Bounds on the magnetization curve of the spin-1 Heisenberg antiferromagnet on the prismatic pentagonal lattice, J = (1, 1, 2/3)

Spins 1 sit on the infinite prismatic pentagonal lattice (the dual of the tiling 3³.4²). Its 2D cell has three sites (A, B1, B2), and B2(−1,0) is B2 shifted by (−1,0) cells. Each cell's five bonds form three symmetry classes:
class 1, J₁ = 1: B1–B2, B1–B2(−1,0) (making chains)
class 2, J₂ = 1: A–B1, A–B2(0,−1) (making three-site paths)
class 3, J₃ = 2/3: A–A(1,0) (making chains)
H = Σ J Sᵢ·Sⱼ − h Σ Sᶻᵢ counts each bond once, with ħ = 1. Bound the ground-state energy per site e at every h ≥ 0, and the field h* at which all spins become polarized.

Decimal bounds and ranges are rounded outwards (lower ends down, upper ends up), the cone's coefficient of sin²θ up and its highest h down. Gaps come from the rounded bounds.

Let c₁, c₂, c₃ be the mean of ⟨S·S⟩ over each class, and m that of ⟨Sᶻ⟩, which by site letter is m = (1/3)m(A) + (2/3)m(B). Then e = (2/3)c₁ + (2/3)c₂ + (2/9)c₃ − hm. A piece with total spin T has Tᶻ ≤ T, so any rising line under its levels, plotted against T, is an operator inequality in Tᶻ. Averaged over the piece's symmetry copies, it holds for these means in any state. S₁, S₂, … are a piece's spins as listed, and a sum of spins shares its letter with its quantum number.

The bond B1–B2 has levels −2, −1, 1 at T = 0, 1, 2, so c₁ ≥ max[−2, 2m(B) − 2, 4m(B) − 3].
The bond A–B1 likewise gives c₂ ≥ max[−2, m(A) + m(B) − 2, 2m(A) + 2m(B) − 3].
The bond A–A(1,0) likewise gives c₃ ≥ max[−2, 2m(A) − 2, 4m(A) − 3].
(a) On the three-arm star {B1, A, B2, B2(−1,0)}, K = S₂+S₃+S₄ and T = S₁+K give S₁·K = (1/2)T(T+1) − (1/2)K(K+1) − 1. Its lowest level for each T is −2, −3, −4, −1, 3 at T = 0, 1, 2, 3, 4, and Tᶻ averages to m(A) + 3m(B). So
  2c₁ + c₂ ≥ max[−4, 3m(A) + 9m(B) − 10, 4m(A) + 12m(B) − 13].
(b) On the four-arm star {A, B1, A(1,0), A(−1,0), B2(0,−1)}, K = S₂+S₃+S₄+S₅ and T = S₁+K give S₁·K = (1/2)T(T+1) − (1/2)K(K+1) − 1. Its lowest level for each T is −2, −3, −4, −5, −1, 4 at T = 0, 1, 2, 3, 4, 5, and Tᶻ averages to 3m(A) + 2m(B). So
  2c₂ + 2c₃ ≥ max[−5, 12m(A) + 8m(B) − 17, 15m(A) + 10m(B) − 21].
(c) On the two-arm star {A, B1, B2(0,−1)}, K = S₂+S₃ and T = S₁+K give S₁·K = (1/2)T(T+1) − (1/2)K(K+1) − 1. Its lowest level for each T is −2, −3, −1, 2 at T = 0, 1, 2, 3, and Tᶻ averages to m(A) + 2m(B). So
  2c₂ ≥ max[−3, 2m(A) + 4m(B) − 5, 3m(A) + 6m(B) − 7].

Minimizing e under these, with c₁ ≤ 1, c₂ ≤ 1, c₃ ≤ 1, |m(A)| ≤ 1 and |m(B)| ≤ 1, gives a broken line:
h | optimal c₁, c₂, c₃ | optimal m(A), m(B) | e ≥
0 to 4/9 | −5/4, −3/2, −1 | 1/8, 3/8 | −37/18 − (7/24)h
4/9 to 44/15 | −19/14, −9/7, −17/14 | 11/28, 9/28 | −128/63 − (29/84)h
44/15 to 10/3 | −1, −7/6, −4/3 | 1/3, 1/2 | −47/27 − (4/9)h
10/3 to 6 | −1, −1, −1 | 1/2, 1/2 | −14/9 − (1/2)h
6 to 19/3 | 0, −1/2, −1 | 1/2, 3/4 | −5/9 − (2/3)h
above 19/3 | 1, 1, 1 | 1, 1 | 14/9 − h
As e is concave in h, and its slope is at least −1, only the corners need proof, each by a positive combination of the inequalities. For example:
  h = 0: e = (1/3)(2c₁ + c₂) + (2/9)(c₂ + c₃) + (1/9)c₂ ≥ −4/3 − 5/9 − 1/6 = −37/18
  h = 10/3: e = (5/9)(c₁ − 2m(B)) + (1/9)(c₁ − 4m(B)) + (2/3)(c₂ − m(A) − m(B)) + (2/9)(c₃ − 2m(A)) ≥ −10/9 − 1/3 − 4/3 − 4/9 = −29/9
  h = 19/3: e = (2/3)(c₁ − 4m(B)) + (4/9)(c₂ − 2m(A) − 2m(B)) + (2/9)(c₃ − 4m(A)) + (1/9)(2c₂ − 3m(A) − 6m(B)) ≥ −2 − 4/3 − 2/3 − 7/9 = −43/9

Trial states give upper bounds. In the cone state the spins have azimuth 0° at A, 180° at B1, 45° at B2, advancing by 90° and 225° per cell along the axes, and one polar angle θ. So e ≤ −1.138 sin²θ + (14/9) cos²θ − h cos θ, which is least at cos θ ≈ 0.1856 h, up to 1.
State 1 has all spins up: c₁ = 1, c₂ = 1, c₃ = 1 and m = 1, so e ≤ 14/9 − h.

The pieces are added one at a time below. Gaps are relative to 1.138, the size of the trial energy at h = 0. The last column is what the inequalities allow once e is at most the trial energy, before that is rounded.
h | e ≥ from bonds | with (a) | with (b) | with (c) | e ≤ | gap | m over its saturated value
0 | −3.112 | −2.445 | −2.112 | −2.056 | −1.138 (cone) | 81% | ≤ 0.57
1 | −3.112 | −2.612 | −2.377 | −2.377 | −1.230 (cone) | 101% | ≤ 0.67
2 | −3.112 | −2.845 | −2.723 | −2.723 | −1.509 (cone) | 107% | ≤ 0.76
3 | −3.112 | −3.112 | −3.075 | −3.075 | −1.973 (cone) | 97% | ≤ 0.85
4 | −3.556 | −3.556 | −3.556 | −3.556 | −2.623 (cone) | 82% | 0.14 to 0.93
5 | −4.056 | −4.056 | −4.056 | −4.056 | −3.458 (cone) | 53% | 0.28 to 0.99
6 | −4.556 | −4.556 | −4.556 | −4.556 | −4.444 (state 1) | 9.8% | 0.45 to 1.00

Above h = 19/3 the lower bound equals the polarized state's energy, so h* ≤ 19/3. The cone is lower than that state up to h = 5.387. Small tilts εu, with u = 1, −2, 2 on A, B1, B2 and reversed with each step along the second axis, do better. As Σ(uᵢ − uⱼ)² is 32, 18 and 0 by class, they change a cell's energy by ε²/2 times hΣSᵢuᵢ² − ΣJSᵢSⱼ(uᵢ − uⱼ)² = 9h − 50, which is negative for h < 50/9. So 5.555 ≤ h* ≤ 6.334.